Boundary terms in a cluster bound for the Hubbard model with exchange on the triangular tube at n = 1

Spin-½ electrons move on an infinite one-dimensional lattice with sites A, B and C in each cell. Each cell's bonds, with the far end's cell offset in brackets, are of two types:
  α (legs): A–A(1), B–B(1), C–C(1), with t = 1, J = 0.5
  β (rungs): A–B, A–C, B–C, with t = 1.5, J = 1.12
Each site has four bonds.

  H = Σ_bonds [−t T_ij + J S_i·S_j] + Σ_sites U d_i,

with T_ij = Σ_σ (c†_iσ c_jσ + h.c.), n_i = n_i↑ + n_i↓, d_i = n_i↑ n_i↓ and S_i the spin at i. Here U = 8. There is n = 1 electron per site, and e is the ground-state energy per site.

Take the cluster A0 A1 B1 C1 A2, with sites numbered 1 to 5 in that order. Sites are named by position, so B1 is site B of cell 1. Which equalities between the means of equivalent operators raise its lower bound on e most, once the weights of H's own terms are optimized?

Bounds are rounded outwards (lower ones down, upper ones up). Gaps and percentages come from the printed numbers.

Averaging a ground state over the lattice's symmetries keeps its energy and gives equivalent terms equal means. All sites are equivalent. So if a cluster operator h has the same total coefficient, for each type of term, as one cell of H − μ Σ n_i, then 3e − 3μ = ⟨h⟩, which is at least the lowest level λ of h over all sectors of particle number and Sᶻ. Each bound has its own best μ, and a cluster's means refer to a mixture of the lowest states of h with the right density. The cluster has the bonds α 12 25, β 23 24 34. Equal weights give
  h = −1.5(T_12 + T_23 + T_24 + T_25 + T_34) + 4.8(d_1 + d_2 + d_3 + d_4 + d_5) + 0.75(S_1·S_2 + S_2·S_5) + 1.12(S_2·S_3 + S_2·S_4 + S_3·S_4) − μ[0.6(n_1 + n_2 + n_3 + n_4 + n_5)],
and e ≥ −1.8384 at μ ≈ 2.44. The largest sector has 100 states. Some of the means that should agree are (uncertified)
  d_1 0.090, d_2 0.139, d_3 0.078;
  T_23 0.434, T_34 1.425;
  S_2·S_3 −0.015, S_3·S_4 −0.564;
  n_1 1.039, n_2 1.011, n_3 0.956.
The optimized weights, at μ = 4.67, round to
  h = −3(T_12 + T_25)/2 − 3.79(T_23 + T_24)/2 − 0.71 T_34 + 1.5(S_1·S_2 + S_2·S_5)/2 + 2.77(S_2·S_3 + S_2·S_4)/2 + 0.59 S_3·S_4 + 0.84(d_1 + d_5)/2 + 18.49 d_2 + 4.67(d_3 + d_4)/2 − 0.17(n_1 + n_5)/2 − 9.72 n_2 − 4.12(n_3 + n_4)/2.
With 0, 1, 2, … electrons the lowest levels are about 0.00, −11.00, −16.34, −17.43, −18.155, −18.180, −18.152, −17.79, −16.94, −13.95, −4.02. The proved minimum gives e ≥ [−18.1801 + 4.67 × 3]/3 ≥ −1.3901. A separate certificate, not shown, has less rounded coefficients, and its own minimum over all particle numbers gives −1.3883.

Upper bounds come from trial states. Uncorrelated sites, filled at random so as to minimize just the on-site terms, have energy 0. A Hartree–Fock state in a doubled cell (local spins up to 0.44, hardly any net spin) gives e ≤ −0.8430. Matrix-product states of bond dimension 16, 40 and 100 give e ≤ −0.9790, −1.0240 and −1.0421. A gap is the distance from a lower bound to −1.0421, relative to the energy 1.0421 gained over the uncorrelated sites.

If operators F and G are equivalent in the lattice, a multiple of F − G may be added to h, and the best one forces ⟨F⟩ = ⟨G⟩. Below, operators are averaged over the permutations generated by (3 4) and (1 5). We write X_ij = Σ_σ (c†_iσ c_jσ + h.c.) n_i,−σ, Y_ij = Σ_σ (c†_iσ c_jσ + h.c.)(n_i,−σ − n_j,−σ)², S_ij = ½ c†_i σ c_j + h.c. (σ being the Pauli matrices) and R_kij = c†_k↑ c†_k↓ (c_i↓ c_j↑ + c_j↓ c_i↑) + h.c. For the five types of operator whose means disagree most, among simple ones on up to three orbitals, imposing just the most violated relation gives
  X_31 − X_13, with mean 0.117: e ≥ −1.3692;
  S_3·S_24 − S_2·S_34, with mean 0.088: e ≥ −1.3741;
  Y_34 − Y_23, with mean 0.078: e ≥ −1.3806;
  X_32 − X_34, with mean 0.035: e ≥ −1.3861;
  n_2 n_3 − n_3 n_4, with mean 0.020: e ≥ −1.3812.
Each step below makes such trials and keeps the best, reoptimizing all coefficients. An arrow is a translation, and ~ another symmetry.
step | F | G | their sites | ⟨F⟩, ⟨G⟩ before | both after | lower bound | its rise as a share of the starting gap
1 | X_31 | X_13 | B1 A0 ~ A0 B1 | 0.026, −0.091 | −0.078 | −1.3692 | 5.5%
2 | S_3·S_24 | S_2·S_34 | B1 A1 C1 ~ A1 B1 C1 | −0.095, −0.145 | −0.109 | −1.3634 | 1.7%
3 | X_34 | X_32 | B1 C1 ~ B1 A1 | 0.375, 0.338 | 0.366 | −1.3572 | 1.8%
4 | d_2 T_34 | d_3 T_24 | A1 B1 C1 ~ B1 A1 C1 | 0.032, 0.010 | 0.021 | −1.3540 | 0.9%
5 | n_3 S_2·S_4 | n_2 S_3·S_4 | B1 A1 C1 ~ A1 B1 C1 | −0.161, −0.169 | −0.165 | −1.3525 | 0.4%
6 | Y_34 | Y_23 | B1 C1 ~ A1 B1 | 0.529, 0.504 | 0.512 | −1.3505 | 0.6%
7 | R_324 | R_234 | B1 A1 C1 ~ A1 B1 C1 | 0.098, 0.072 | 0.087 | −1.3471 | 1.0%
8 | n_2 T_34 | n_3 T_24 | A1 B1 C1 ~ B1 A1 C1 | 0.605, 0.599 | 0.600 | −1.3466 | 0.1%
9 | X_34 | X_23 | B1 C1 ~ A1 B1 | 0.355, 0.348 | 0.351 | −1.3458 | 0.2%

Optimizing the weights of H's terms imposes 6 relations and gives −1.3883. Whole families, with P_ij = c†_i↑ c†_i↓ c_j↓ c_j↑ + h.c., add to that:
family | more relations | lower bound | share of that gap closed
+ X_ij | 4 | −1.3602 | 8.1%
+ S_k·S_ij | 1 | −1.3741 | 4.1%
+ Y_ij | 1 | −1.3806 | 2.2%
+ n_i n_j | 1 | −1.3812 | 2.1%
+ n_i d_j | 4 | −1.3826 | 1.6%
+ n_k S_i·S_j | 1 | −1.3853 | 0.9%
+ d_k S_i·S_j | 1 | −1.3854 | 0.8%
+ P_ij | 1 | −1.3866 | 0.5%
+ n_k T_ij | 1 | −1.3870 | 0.4%
+ R_kij | 1 | −1.3874 | 0.3%
+ d_k T_ij | 1 | −1.3877 | 0.2%
+ the families on up to two orbitals together | 12 | −1.3534 | 10%
+ the families on up to three orbitals together | 18 | −1.3443 | 13%
The first eight families' largest mismatches at the optimized weights are X_31 0.026 against X_13 −0.091; S_3·S_24 −0.068 against S_2·S_34 −0.156; Y_34 0.556 against Y_23 0.478; n_2 n_3 0.959 against n_3 n_4 0.939; n_3 d_2 0.068 against n_3 d_4 0.058; n_3 S_2·S_4 −0.157 against n_2 S_3·S_4 −0.168; d_3 S_2·S_4 −0.007 against d_2 S_3·S_4 −0.015; P_34 0.048 against P_23 0.039.
The family d_i d_j, with one relation, gains next to nothing alone and has no row. The last row took 0.6 s from a warm start, and the nine chosen relations reach 97% of its gain over their starting point.

The gap 0.3022 of the best bound splits among the terms of H by the difference of their uncertified means:
term | coefficient per site | mean in the bound | in the best trial state | part of the gap
d_i | 8 | 0.0945 | 0.0546 | −0.319
T_ij on α bonds | −1 | 0.7659 | 0.3657 | 0.400
S_i·S_j on α bonds | 0.5 | −0.2086 | −0.2540 | −0.023
T_ij on β bonds | −1.5 | 0.6849 | 0.5090 | 0.264
S_i·S_j on β bonds | 1.12 | −0.1809 | −0.1988 | −0.020

Result: −1.3443 ≤ e ≤ −1.0421, a gap of 29%. The lower bound comes from adding the families on up to three orbitals together, by a separate certificate that is not shown. The best mean-field energy found, −0.8430, is too high by 0.1991 to 0.5013.